A moment hierarchy for spins 1 on a polyhedron of 12 triangles and 4 hexagons

All 16 sites have spin s = 1. H = Σ J Sᵢ·Sⱼ over 30 bonds:
J = 1 on the path 1–2–…–16, 1–3, 1–4, 2–4, 2–11, 3–15, 5–7, 5–8, 6–8, 7–14, 9–11, 9–12, 10–12, 13–15, 13–16, 14–16
It has 4.3×10⁷ states and 24 site symmetries. Enclose its ground-state energy E₀.

Bounds are rounded outwards (lower ones down, upper ones up). Gaps and percentages come from the printed bounds.

Luttinger–Tisza. As a matrix, J + diag(μ) ⪰ 0 for μ = 1 on {1,6,10,16} and 2 on {2,3,4,5,7,8,9,11…15}. Then H + ½Σ μSᵢ² is a sum of squares, and E₀ ≥ −½Σ μ s(s+1) = −½(4×1×2 + 12×2×2) ≥ −28.000. With s² instead, unentangled states have ⟨H⟩ ≥ −14.000.

Or split H into solvable pieces and their symmetry images, and add up the minima. S(A) sums the spins on the sites A:
  0.5 S(1,2,3,4)² ≥ 0; likewise S(5,6,7,8)², S(9,10,11,12)² and S(13,14,15,16)²
  S₂·S₁₁ ≥ −1×(1 + 1) = −2; likewise S₃·S₁₅, S₄·S₅, S₇·S₁₄, S₈·S₉ and S₁₂·S₁₃
Subtract the squares' s(s+1) terms, 8×2 = 16. So E₀ ≥ −6×2 − 16 = −28.

From above, couple spins of sizes a and b to c (a ⊗ b → c), step by step. In a coupled state Sᵢ acts as gᵢS(A) (projection theorem), with g = 1 at first. Joining A to B adds the energy K times the product S(A)·S(B), where K = Σ J gᵢgⱼ over the bonds between them:
  Align S(1,11) to 2: g = 1/2.
  Align S(3,14) to 2: g = 1/2.
  Align S(4,7) to 2: g = 1/2.
  Align S(6,9) to 2: g = 1/2.
  Align S(10,13) to 2: g = 1/2.
  Align S(12,16) to 2: g = 1/2.
  S(4,7) with S₅, 2 ⊗ 1 → 1: product (2 − 6 − 2)/2 = −3, K = 2×1×(1/2) = 1, energy −3; g scales by (6 − 3)/2 = 3/2 and −1/2.
  S(3,14) with S₁₅, 2 ⊗ 1 → 1: product (2 − 6 − 2)/2 = −3, K = 2×1×(1/2) = 1, energy −3; g scales by (6 − 3)/2 = 3/2 and −1/2.
  S(1,11) with S₂, 2 ⊗ 1 → 1: product (2 − 6 − 2)/2 = −3, K = 2×1×(1/2) = 1, energy −3; g scales by (6 − 3)/2 = 3/2 and −1/2.
  S(3,14,15) with S(4,5,7), 1 ⊗ 1 → 0: product (0 − 2 − 2)/2 = −2, K = 2×1×(3/4)×(3/4) = 1.125, energy −2.25.
  S(1,2,11) with S₈, 1 ⊗ 1 → 2: product (6 − 2 − 2)/2 = 1, K = 0, energy 0; g scales by 1/2 and 1/2.
  S(1,2,8,11) with S(6,9), 2 ⊗ 2 → 0: product (0 − 6 − 6)/2 = −6, K = 2×1×(1/2)×(1/2) + 1×(3/8)×(1/2) = 0.6875, energy −4.125.
  S(10,13) with S(12,16), 2 ⊗ 2 → 0: product (0 − 6 − 6)/2 = −6, K = 3×1×(1/2)×(1/2) = 0.75, energy −4.5.
So E₀ ≤ −3×3 − 2.25 − 4.125 − 4.5 = −19.875, with S = 0.

Matrix-product states of spin 0 keeping 10, 30, 100 and 300 multiplets (13 s) certify E₀ ≤ −20.709, −21.209, −21.241 and −21.252. From below, minimize ⟨H⟩ over moments that obey ⟨O†O⟩ ≥ 0 for O in a growing span of operators, and two commutator conditions that any ground state meets. Quadratics are Sᵢ·Sⱼ, Sᵢ×Sⱼ and the symmetric traceless tensors SᵢᵃSⱼᵇ (also with i = j). Gaps are relative to the best trial energy, −21.252:
  the identity and the 16 spins, which is Luttinger–Tisza with the best μ (9 moments, <0.1 s): E₀ ≥ −28.000, gap 32%
  + quadratics on the 30 bonds (102 moments, 0.1 s): E₀ ≥ −22.318, gap 5.0%
  + quadratics on 66 pairs within distance 2 (259 moments, 0.3 s): E₀ ≥ −21.965, gap 3.4%
  + quadratics on all 120 pairs (357 moments, 0.8 s): E₀ ≥ −21.948, gap 3.3%
  + ⟨[H, Sᵢ·Sⱼ×Sₖ]⟩ = 0 (357 moments, 0.7 s): E₀ ≥ −21.943, gap 3.3%
  + ⟨[O†, [H, O]]⟩ ≥ 0 (357 moments, 2 s): E₀ ≥ −21.860, gap 2.9%
  + Sᵢ(Sⱼ·Sₖ) and Sᵢ·Sⱼ×Sₖ on connected sites (1339 moments, 7 s): E₀ ≥ −21.593, gap 1.6%
So −1.3496 ≤ E₀/16 ≤ −1.3282. Entanglement gains at least −14 + 21.252 = 7.252, and the enclosure's width, 0.341, is 4.7% of that.

The quadratics gain 6.052 in reaching −21.948. That bound falls to −22.220 (4% of the gain lost) without Sᵢ·Sⱼ, falls to −25.218 (54% of the gain lost) without Sᵢ×Sⱼ and barely changes without the tensors.

Uncertified mean ⟨Sᵢ·Sⱼ⟩ in the last relaxation (trial state in brackets), for 96 of the 120 pairs:
  distance 1: −0.665 (−0.616) on 12 pairs like 1–2, −0.398 (−0.426) on 12 pairs like 2–3, −1.473 (−1.457) on 6 pairs like 2–11
  distance 2: 0.401 (0.384) on 12 pairs like 1–5, 0.268 (0.278) on 24 pairs like 2–5
  distance 3: −0.399 (−0.421) on 6 pairs like 1–6, −0.002 (−0.007) on 24 pairs like 1–7
The pieces' gap of 32% arises as the trial state's unrounded correlations give 0.5 S(1,2,3,4)² ≈ 0.87 against 0 and S₂·S₁₁ ≈ −1.46 against −2.

With ⟨H⟩ at most the trial energy, quadratics and commutators certify that in any ground state ⟨Sᵢ·Sⱼ⟩, averaged over the 12 pairs like 2–3, is in [−0.619, −0.105], out of [−2, 1]. Likewise S(S+1) ≤ 5.1, so the total spin is at most 1.